Density-matrix bounds for thiazole (C₃H₃NS) as the C2–H2 bond stretches, (6e, 6o)

The model geometry is planar Cs, with these bond lengths in Å: C1–C2 1.36; C1–N 1.35; C2–S 1.72; C3–S 1.74; C3–N 1.28; C1–H1 1.07; C2–H2 1.07; C3–H3 1.07. Angles: N–C1–C2 115°, S–C2–C1 110°, H1–C1–C2 126°, H2–C2–C1 129°, H3–C3–N 124°. From there C2–H2 is set to r = 0.9, 1.07, 1.3, 1.6, 1.8, 2.1 and 2.7 Å, the pieces moving rigidly. At each point H is the Coulomb Hamiltonian of 6 electrons in the 6 natural orbitals of a ¹A′ CASSCF/6-31G solution, with 19 inner orbitals (17 a′, 2 a″) kept full. This finite model is defined by its integrals in double precision, and its lower bounds say nothing about the continuum.

Orbitals at 1.07 Å (Cs labels; main atomic weights):
1 (a′): σ(C2–H2); H2 1s 42%, C2 2p 39%
2 (a″): π(C–C, C–N); N 2p 40%, C1 2p 36%
3 (a″): π(C1–C2, C3–N); C2 2p 37%, C3 2p 32%, N 2p 16%
4 (a″): π*(C–C, C–S, C–N); C3 2p 32%, C2 2p 31%, C1 2p 14%
5 (a″): π*(C–C, C–N); C1 2p 35%, N 2p 34%, C3 2p 17%
6 (a′): σ*(C2–H2); H2 1s 55%, C2 2p 22%

E(r) is H's lowest singlet eigenvalue, in millihartree (mEh) from −567.156 hartree. The correlation energy will mean its depth below the restricted Hartree–Fock solution of H that is reached from Φ, the closed-shell determinant of these orbitals with most weight in that state. How do the lower bounds hold up along this path, and do MP2 or coupled cluster fall below them?

Energy bounds are rounded outwards (lower ones down, upper ones up), and MP2, CCSD and CCSD(T) energies towards E. The bounds' gaps, and the percentages that follow, come from the printed numbers.

⟨H⟩ is linear in the one- and two-electron density matrices (the moments), so its minimum under conditions that every state obeys is a lower bound, here certified in interval arithmetic. The minimizing moments are called the optimum. With annihilators a, occupations n = a†a and their total N, ⟨B†B⟩ ≥ 0 for any linear combination B of monomials aa (D), a†a† (Q) or a†a (G). For aaa (T1) or a†aa (T2), the three-electron terms cancel in ⟨B†B + BB†⟩ ≥ 0. The moments are spin-invariant, and obey the sum rules ⟨X(N − 6)⟩ = ⟨XS_z⟩ = 0 for X = 1 or a†a.

Full CI gives the trial state Ψ (¹A′), which is numerically exact, so the gaps below are the lower bounds' own slack.
r | natural occupations | weight of Φ | correlation energy | E ≤
0.9 Å | 1.99 1.94 1.89 0.10 0.07 0.01 | 0.91 | 71.5 | −42.914
1.07 Å | 1.98 1.94 1.90 0.10 0.07 0.02 | 0.91 | 76.2 | −76.329
1.3 Å | 1.96 1.94 1.89 0.10 0.07 0.04 | 0.90 | 84.1 | −56.079
1.6 Å | 1.94 1.92 1.89 0.10 0.08 0.07 | 0.88 | 98.0 | −4.024
1.8 Å | 1.94 1.89 1.86 0.14 0.11 0.07 | 0.85 | 110 | 28.043
2.1 Å | 1.93 1.88 1.73 0.27 0.11 0.07 | 0.79 | 134 | 64.262
2.7 Å | 1.93 1.87 1.39 0.61 0.12 0.07 | 0.63 | 196 | 96.997

Lower bounds, with each gap as a share of the correlation energy:
r | DQ | DQG | DQG+T1 | DQG+T1+T2
0.9 Å | −110.6 (95%) | −48.15 (7.3%) | −43.342 (0.60%) | −42.942 (0.039%)
1.07 Å | −158.3 (108%) | −82.01 (7.5%) | −76.886 (0.73%) | −76.378 (0.064%)
1.3 Å | −224.7 (201%) | −62.35 (7.5%) | −56.878 (0.95%) | −56.179 (0.12%)
1.6 Å | −308 (310%) | −10.98 (7.1%) | −5.242 (1.2%) | −4.220 (0.20%)
1.8 Å | −320 (316%) | 20.63 (6.7%) | 26.561 (1.3%) | 27.799 (0.22%)
2.1 Å | −312 (281%) | 56.12 (6.1%) | 62.515 (1.3%) | 64.008 (0.19%)
2.7 Å | −278 (191%) | 88.60 (4.3%) | 95.363 (0.83%) | 96.809 (0.096%)
mean seconds | 0.05 | 0.1 | 0.2 | 0.7

Next is the DQG optimum, uncertified. An eigenvalue is the least value of a condition's mean square over B with coefficients of norm 1 (– if above −10⁻⁵).
r | DQG gap | largest difference from Ψ's occupations | T1 eigenvalue | T2 eigenvalue | gap closed by T1
0.9 Å | 5.236 | 0.0070 | −0.0078 | −0.014 | 92%
1.07 Å | 5.681 | 0.0073 | −0.0078 | −0.015 | 90%
1.3 Å | 6.271 | 0.0079 | −0.012 | −0.026 | 87%
1.6 Å | 6.956 | 0.0083 | −0.0090 | −0.015 | 82%
1.8 Å | 7.413 | 0.0087 | −0.011 | −0.017 | 80%
2.1 Å | 8.142 | 0.015 | −0.014 | −0.021 | 79%
2.7 Å | 8.397 | 0.017 | −0.020 | −0.030 | 81%

At 1.07 Å, Ψ has the leading weights |222000⟩ 0.909, |211110⟩ 0.033, |220200⟩ 0.027 (digits are occupations of that point's natural orbitals, in order). The DQG optimum violates T2, for example on orbitals 2 [π(C–C, C–N)], 4 [π*(C–C, C–S, C–N)] and 5 [π*(C–C, C–N)]. Take B₁ = a†₂↓a₄↑a₂↑ and B₂ = a†₅↓a₅↑a₄↑ (braces are anticommutators).
rounded mean of | Ψ | DQG
{B₁†, B₁} = n₂↑(1−n₂↓)n₄↑ + (1−n₂↑)n₂↓(1−n₄↑) = n₂↓ − n₂↑n₂↓ + n₂↑n₄↑ − n₂↓n₄↑ | 0.009 | 0.001
{B₂†, B₂} = n₄↑n₅↑(1−n₅↓) + (1−n₄↑)(1−n₅↑)n₅↓ | 0.003 | 0.001
{B₁†, B₂} = −[n₄↑ + (1−n₄↑)]a†₂↑a†₅↓a₅↑a₂↓ = −a†₂↑a†₅↓a₅↑a₂↓ | −0.005 | −0.006
In the last column the cross term's size exceeds the Cauchy–Schwarz limit √(0.001×0.001) = 0.001. For B = B₁ + B₂, ⟨B†B + BB†⟩ = 0.001 + 0.001 − 2×0.006 = −0.010, against 0.002 in Ψ. Alone, this 2×2 block gives E ≥ −81.23, closing 14% of the gap.

That optimum also violates T1, for example on orbitals 2 [π(C–C, C–N)], 3 [π(C1–C2, C3–N)] and 5 [π*(C–C, C–N)]. Take B₁ = a₅↑a₃↑a₂↓ and B₂ = a₅↓a₃↑a₂↑.
rounded mean of | Ψ | DQG
{B₁†, B₁} = n₂↓n₃↑n₅↑ + (1−n₂↓)(1−n₃↑)(1−n₅↑) = 1 − n₂↓ − n₃↑ − n₅↑ + n₂↓n₃↑ + n₂↓n₅↑ + n₃↑n₅↑ | 0.009 | 0.001
{B₂†, B₂} = n₂↑n₃↑n₅↓ + (1−n₂↑)(1−n₃↑)(1−n₅↓) | 0.003 | 0.001
{B₁†, B₂} = [n₃↑ + (1−n₃↑)]a†₂↓a†₅↑a₅↓a₂↑ = a†₂↓a†₅↑a₅↓a₂↑ | 0.005 | 0.006
In the last column the cross term's size exceeds the Cauchy–Schwarz limit √(0.001×0.001) = 0.001. For B = B₁ − B₂, ⟨B†B + BB†⟩ = 0.001 + 0.001 − 2×0.006 = −0.010, against 0.002 in Ψ. Alone, this 2×2 block gives E ≥ −81.39, closing 11% of the gap.

At 2.7 Å, where the DQG gap is largest in mEh, Ψ has the leading weights |222000⟩ 0.628, |220200⟩ 0.268, |202020⟩ 0.022. The DQG optimum violates T2, for example on orbitals 2 [π(C1–C2, C3–N)], 3 [σ(C2–H2)], 4 [σ*(C2–H2)] and 5 [π*(C–C, C–S)]. Take B₁ = a†₂↓a₅↑a₃↑ and B₂ = a†₃↓a₄↑a₃↑.
rounded mean of | Ψ | DQG
{B₁†, B₁} = (1−n₂↓)n₃↑n₅↑ + n₂↓(1−n₃↑)(1−n₅↑) = n₂↓ − n₂↓n₃↑ − n₂↓n₅↑ + n₃↑n₅↑ | 0.306 | 0.294
{B₂†, B₂} = n₃↑(1−n₃↓)n₄↑ + (1−n₃↑)n₃↓(1−n₄↑) | 0.013 | 0.004
{B₁†, B₂} = −[n₃↑ + (1−n₃↑)]a†₃↓a†₅↑a₄↑a₂↓ = −a†₃↓a†₅↑a₄↑a₂↓ | 0.050 | 0.068
In the last column the cross term's size exceeds the Cauchy–Schwarz limit √(0.294×0.004) = 0.034. For B = B₁ − 3B₂, ⟨B†B + BB†⟩ = 0.294 + 9×0.004 − 6×0.068 = −0.078, against 0.123 in Ψ. Alone, this 2×2 block gives E ≥ 89.00, closing 4.8% of the gap.

That optimum also violates T1, for example on orbitals 2 [π(C1–C2, C3–N)], 3 [σ(C2–H2)], 4 [σ*(C2–H2)] and 5 [π*(C–C, C–S)]. Take B₁ = a₄↓a₄↑a₂↑ and B₂ = a₅↓a₄↑a₃↑.
rounded mean of | Ψ | DQG
{B₁†, B₁} = n₂↑n₄↑n₄↓ + (1−n₂↑)(1−n₄↑)(1−n₄↓) = 1 − n₂↑ − n₄↑ − n₄↓ + n₂↑n₄↑ + n₂↑n₄↓ + n₄↑n₄↓ | 0.314 | 0.306
{B₂†, B₂} = n₃↑n₄↑n₅↓ + (1−n₃↑)(1−n₄↑)(1−n₅↓) | 0.012 | 0.007
{B₁†, B₂} = [n₄↑ + (1−n₄↑)]a†₂↑a†₄↓a₅↓a₃↑ = a†₂↑a†₄↓a₅↓a₃↑ | −0.050 | −0.068
In the last column the cross term's size exceeds the Cauchy–Schwarz limit √(0.306×0.007) = 0.046. For B = B₁ + 4B₂, ⟨B†B + BB†⟩ = 0.306 + 16×0.007 − 8×0.068 = −0.126, against 0.106 in Ψ. Alone, this 2×2 block gives E ≥ 88.79, closing 2.3% of the gap.

MP2, CCSD (iterated from the CISD amplitudes) and CCSD(T) are floating-point values for the same H, on the restricted Hartree–Fock solution that Φ relaxes to. A value below a lower bound is marked with the first rung that shows it. A ? means that the printed bounds do not decide. Unmarked values lie above E.
r | HOMO–LUMO gap (hartree) | MP2 | CCSD | CCSD(T)
0.9 Å | 0.52 | −13.1 | −42.796 | −42.924 ?
1.07 Å | 0.52 | −44.9 | −76.181 | −76.326
1.3 Å | 0.52 | −21.3 | −55.887 | −56.055
1.6 Å | 0.52 | 37.5 | −3.79 | −3.981
1.8 Å | 0.50 | 76.1 | 28.28 | 28.069
2.1 Å | 0.41 | 125.2 | 64.380 | 64.147 ?
2.7 Å | 0.31 | 185.6 | 96.30 < DQG+T1+T2 | 96.01 < DQG+T1+T2
CCSD is below this H's exact energy at 2.7 Å, by at least 96.809 − 96.30 = 0.509 mEh (0.26% of the correlation energy). CCSD(T) is below this H's exact energy at 2.7 Å, by at least 96.809 − 96.01 = 0.799 mEh (0.41% of the correlation energy).

One point's lower bound and another's upper bound enclose E(2.7 Å) − E(1.07 Å), which the trial energies put at 173.326.
conditions | at least | at most | width over that
DQG | 88.60 − (−76.329) = 164.929 | 96.997 − (−82.01) = 179.007 | 8.1%
DQG+T1 | 95.363 − (−76.329) = 171.692 | 96.997 − (−76.886) = 173.883 | 1.3%
DQG+T1+T2 | 96.809 − (−76.329) = 173.138 | 96.997 − (−76.378) = 173.375 | 0.14%
DQG proves that 1.07 Å is the lowest of these points in this orbital space, whereas DQ cannot rule out 0.9 Å, 1.3 Å, 1.6 Å, 1.8 Å, 2.1 Å or 2.7 Å.